Three-index conditions on a few orbitals: fluorine azide (FNNN) with N1–F at 2 Å, (8e, 8o)

The model geometry is planar Cs, with these bond lengths in Å: N1–F 1.35; N1–N2 1.24; N2–N3 1.13. Angles: N1–N2–N3 180°, F–N1–N2 113°. From there N1–F is set to 2 Å, the pieces moving rigidly. H is the Coulomb Hamiltonian of 8 electrons in the 8 natural orbitals of a ¹A′ CASSCF/cc-pVDZ solution, with 11 inner orbitals (9 a′, 2 a″) kept full. This finite model is defined by its integrals in double precision, and its lower bounds say nothing about the continuum.

Orbitals (Cs labels; main atomic weights):
1 (a′): σ(N1–N2); N1 2p 48%, N2 2p 30%
2 (a′): in-plane π(N–N); N2 2p 60%, N3 2p 26%
3 (a″): nonbonding π; N1 2p 63%, N3 2p 35%
4 (a′): σ(N1–F); F 2p 54%, N1 2p 30%
5 (a′): σ*(N1–F); F 2p 42%, N1 2p 36%
6 (a″): π*(N–N); N2 2p 38%, N3 2p 30%
7 (a′): in-plane π*(N–N); N3 2p 39%, N2 2p 38%
8 (a′): σ*(N1–N2); N1 2p 42%, N2 2s 28%

The determinant Φ with occupations |22220000⟩ lies at −262.4900 hartree. E is H's lowest singlet eigenvalue, in millihartree (mEh) from there, and −E will be called the correlation energy. On which orbitals must T1 and T2′ be imposed to mend the DQG lower bound?

Energy bounds are rounded outwards (lower ones down, upper ones up). The gaps and percentages that follow come from the printed numbers.

⟨H⟩ is linear in the one- and two-electron density matrices (the moments), so its minimum under conditions that every state obeys is a lower bound, here certified in interval arithmetic. The minimizing moments are called the optimum. With annihilators a, occupations n = a†a and their total N, ⟨B†B⟩ ≥ 0 for any linear combination B of monomials aa (D), a†a† (Q) or a†a (G). For aaa (T1) or a†aa (T2), the three-electron terms cancel in ⟨B†B + BB†⟩ ≥ 0. T2′ is ⟨B†B + CC†⟩ ≥ 0, where C is of type a†aa and B adds single annihilators to it. The moments are spin-invariant, and obey the sum rules ⟨X(N − 8)⟩ = ⟨XS_z⟩ = 0 for X = 1 or a†a.

Full CI (924 ¹A′ functions) gives a state Ψ with the leading weights |22220000⟩ 0.707, |22202000⟩ 0.200, |21211010⟩ 0.018, |22020200⟩ 0.017, |20220020⟩ 0.0082, |22110110⟩ 0.0070 and occupations 1.977, 1.938, 1.924, 1.538, 0.459, 0.075, 0.065, 0.023. Ψ proves E ≤ −255.71 and is numerically exact, so a lower bound's gap to that is its own slack. DQG gives E ≥ −282.9 in 0.2 s, a gap of 27.19 mEh, or 11% of the correlation energy.

Restricted to k orbitals, T1 and T2′ are matrices with one row for each operator, or k(2k² − k + 1) spin-adapted rows. The DQG optimum, with (uncertified) occupations 1.969, 1.928, 1.872, 1.542, 0.492, 0.093, 0.074, 0.031, violates them by over 10⁻⁵ on 5 of the 28 pairs, 43 of the 56 triples and 70 of the 70 quadruples of orbitals. An eigenvalue is the least value of a condition's mean square over B with coefficients of norm 1. Each line below adds the conditions on one of the most violated sets to DQG, or on all sets of a size at once, as separate matrices.
orbitals | rows | lowest eigenvalue | E ≥ | DQG gap closed
{3,7} | 14 | −0.014 | −282.7 | 0.7%
{2,6} | 14 | −0.014 | −282.7 | 0.7%
{2,4,6} | 48 | −0.016 | −282.7 | 0.7%
{3,6,7} | 48 | −0.016 | −282.1 | 2.9%
{2,3,6} | 48 | −0.015 | −282.5 | 1.5%
{3,4,6,7} | 116 | −0.019 | −281.8 | 4.0%
{2,3,4,6} | 116 | −0.019 | −282.2 | 2.6%
{2,4,5,7} | 116 | −0.018 | −279.7 | 12%
{3,5,6,7} | 116 | −0.017 | −281.5 | 5.1%
all pairs | 392 | – | −282.5 | 1.5%
all triples | 2688 | – | −279.5 | 13%
all quadruples | 8120 | – | −272.80 | 37%

Now grow the best of those quadruples, 2 [in-plane π(N–N)], 4 [σ(N1–F)], 5 [σ*(N1–F)] and 7 [in-plane π*(N–N)], by adding each time the orbital that exposes the lowest eigenvalue. The DQG optimum violates T1 on the set. For B = a₇↑a₅↑a₂↑ (braces are anticommutators), {B†, B} = n₂↑n₅↑n₇↑ + (1−n₂↑)(1−n₅↑)(1−n₇↑) = 1 − n₂↑ − n₅↑ − n₇↑ + n₂↑n₅↑ + n₂↑n₇↑ + n₅↑n₇↑ has the mean 0.001 in Ψ, but −0.004 in that optimum.
The DQG optimum violates T2′ on the set. Take B₁ = a†₇↓a₇↑a₅↑ and B₂ = a†₄↓a₇↑a₂↑.
rounded mean of | Ψ | DQG
{B₁†, B₁} = n₅↑n₇↑(1−n₇↓) + (1−n₅↑)(1−n₇↑)n₇↓ = n₇↓ + n₅↑n₇↑ − n₅↑n₇↓ − n₇↑n₇↓ | 0.0098 | 0.0035
{B₂†, B₂} = n₂↑(1−n₄↓)n₇↑ + (1−n₂↑)n₄↓(1−n₇↑) | 0.0072 | 0.0013
{B₁†, B₂} = [n₇↑ + (1−n₇↑)]a†₄↓a†₅↑a₇↓a₂↑ = a†₄↓a†₅↑a₇↓a₂↑ | −0.0045 | −0.0042
In the last column the cross term's size exceeds the Cauchy–Schwarz limit √(0.0035×0.0013) = 0.0021. For B = B₁ + B₂, ⟨B†B + BB†⟩ = 0.0035 + 0.0013 − 2×0.0042 = −0.0036, against 0.0080 in Ψ. With 116 rows on {2,4,5,7} (0.3 s), E ≥ −279.7: 12% of the DQG gap is closed.

Adding orbital 1, 3, 6 or 8 would expose an eigenvalue of −0.0066, −0.013, −0.017 or −0.0056, so 6 [π*(N–N)] is next. The previous optimum violates T1 on the enlarged set. Take B₁ = a₇↑a₆↓a₂↑ and B₂ = a₇↑a₆↑a₂↓.
rounded mean of | Ψ | optimum
{B₁†, B₁} = n₂↑n₆↓n₇↑ + (1−n₂↑)(1−n₆↓)(1−n₇↑) = 1 − n₂↑ − n₆↓ − n₇↑ + n₂↑n₆↓ + n₂↑n₇↑ + n₆↓n₇↑ | 0.014 | 0.005
{B₂†, B₂} = n₂↓n₆↑n₇↑ + (1−n₂↓)(1−n₆↑)(1−n₇↑) | 0.010 | −0.002
{B₁†, B₂} = [n₇↑ + (1−n₇↑)]a†₂↑a†₆↓a₆↑a₂↓ = a†₂↑a†₆↓a₆↑a₂↓ | 0.001 | 0.009
The last column's −0.002 for B₂ is already impossible, and the cross term makes it worse. For B = B₁ − B₂, ⟨B†B + BB†⟩ = 0.005 − 0.002 − 2×0.009 = −0.015, against 0.022 in Ψ.
The previous optimum violates T2′ on the enlarged set. Take B₁ = n₂↑a₆↑, B₂ = n₂↓a₆↑ and B₃ = a†₂↓a₆↓a₂↑.
rounded mean of | Ψ | optimum
{B₁†, B₁} = n₂↑n₆↑ + n₂↑(1−n₆↑) = n₂↑ | 0.9690 | 0.9636
{B₂†, B₂} = n₂↓n₆↑ + n₂↓(1−n₆↑) | 0.9690 | 0.9636
{B₃†, B₃} = n₂↑(1−n₂↓)n₆↓ + (1−n₂↑)n₂↓(1−n₆↓) | 0.0161 | 0.0053
{B₁†, B₂} = n₂↑n₂↓n₆↑ + n₂↑n₂↓(1−n₆↑) = n₂↑n₂↓ | 0.9520 | 0.9490
{B₁†, B₃} = −a†₂↓a₆↓a₂↑a†₂↑a†₆↑a₂↑ = a†₂↓a†₆↑a₆↓a₂↑ | 0.0008 | 0.0093
{B₂†, B₃} = −a†₂↓a†₆↑a₂↓a†₂↓a₆↓a₂↑ = −a†₂↓a†₆↑a₆↓a₂↑ | −0.0008 | −0.0093
For B = B₁ − B₂ − 2B₃, the last column gives ⟨B†B + BB†⟩ = 0.9636 + 0.9636 + 4×0.0053 − 2×0.9490 − 4×0.0093 − 4×0.0093 = −0.0240, against 0.0920 in Ψ. With 230 rows on {2,4,5,6,7} (0.3 s), E ≥ −278.3: 17% of the DQG gap is closed.

Adding orbital 1, 3 or 8 would expose an eigenvalue of −0.0082, −0.018 or −0.0071, so 3 [nonbonding π] is next. The previous optimum violates T1 on the enlarged set. Take B₁ = a₆↑a₄↑a₂↑ and B₂ = a₅↑a₄↑a₃↑.
rounded mean of | Ψ | optimum
{B₁†, B₁} = n₂↑n₄↑n₆↑ + (1−n₂↑)(1−n₄↑)(1−n₆↑) = 1 − n₂↑ − n₄↑ − n₆↑ + n₂↑n₄↑ + n₂↑n₆↑ + n₄↑n₆↑ | 0.0294 | 0.0333
{B₂†, B₂} = n₃↑n₄↑n₅↑ + (1−n₃↑)(1−n₄↑)(1−n₅↑) | 0.0125 | 0.0066
{B₁†, B₂} = [n₄↑ + (1−n₄↑)]a†₂↑a†₆↑a₅↑a₃↑ = a†₂↑a†₆↑a₅↑a₃↑ | −0.0127 | −0.0182
In the last column the cross term's size exceeds the Cauchy–Schwarz limit √(0.0333×0.0066) = 0.0148. For B = B₁ + 2B₂, ⟨B†B + BB†⟩ = 0.0333 + 4×0.0066 − 4×0.0182 = −0.0131, against 0.0286 in Ψ.
The previous optimum violates T2′ on the enlarged set. Take B₁ = a†₆↓a₆↑a₂↑ and B₂ = a†₅↓a₆↑a₃↑.
rounded mean of | Ψ | optimum
{B₁†, B₁} = n₂↑n₆↑(1−n₆↓) + (1−n₂↑)(1−n₆↑)n₆↓ = n₆↓ + n₂↑n₆↑ − n₂↑n₆↓ − n₆↑n₆↓ | 0.0131 | 0.0182
{B₂†, B₂} = n₃↑(1−n₅↓)n₆↑ + (1−n₃↑)n₅↓(1−n₆↑) | 0.0006 | 0.0001
{B₁†, B₂} = −[n₆↑ + (1−n₆↑)]a†₂↑a†₅↓a₆↓a₃↑ = −a†₂↑a†₅↓a₆↓a₃↑ | 0.0007 | 0.0073
In the last column the cross term's size exceeds the Cauchy–Schwarz limit √(0.0182×0.0001) = 0.0013. For B = B₁ − 2B₂, ⟨B†B + BB†⟩ = 0.0182 + 4×0.0001 − 4×0.0073 = −0.0106, against 0.0127 in Ψ. With 402 rows on {2,3,4,5,6,7} (0.6 s), E ≥ −271.97: 40% of the DQG gap is closed.

Adding orbital 1 or 8 would expose an eigenvalue of −0.011 or −0.010, so 1 [σ(N1–N2)] is next. With 644 rows on {1,2,3,4,5,6,7} (1.4 s), E ≥ −268.09: 54% of the DQG gap is closed.

Orbital 8 [σ*(N1–N2)] comes last. With 968 rows on {1,2,3,4,5,6,7,8} (4.1 s), E ≥ −257.77: 92% of the DQG gap is closed, and 2.06 mEh (0.81% of the correlation energy) is left.

Leaving one orbital out loses part of the full gain, from DQG to T1 and T2′ on all orbitals:
orbital | occupation in Ψ | E ≥ | share of the full gain lost
1 [σ(N1–N2)] | 1.977 | −268.52 | 43%
2 [in-plane π(N–N)] | 1.938 | −272.59 | 59%
3 [nonbonding π] | 1.924 | −269.07 | 45%
4 [σ(N1–F)] | 1.538 | −271.49 | 55%
5 [σ*(N1–F)] | 0.459 | −271.97 | 57%
6 [π*(N–N)] | 0.075 | −268.56 | 43%
7 [in-plane π*(N–N)] | 0.065 | −272.88 | 60%
8 [σ*(N1–N2)] | 0.023 | −268.09 | 41%

So 7 of the 8 orbitals, with 67% of the rows, bring 59% of what all 8 gain.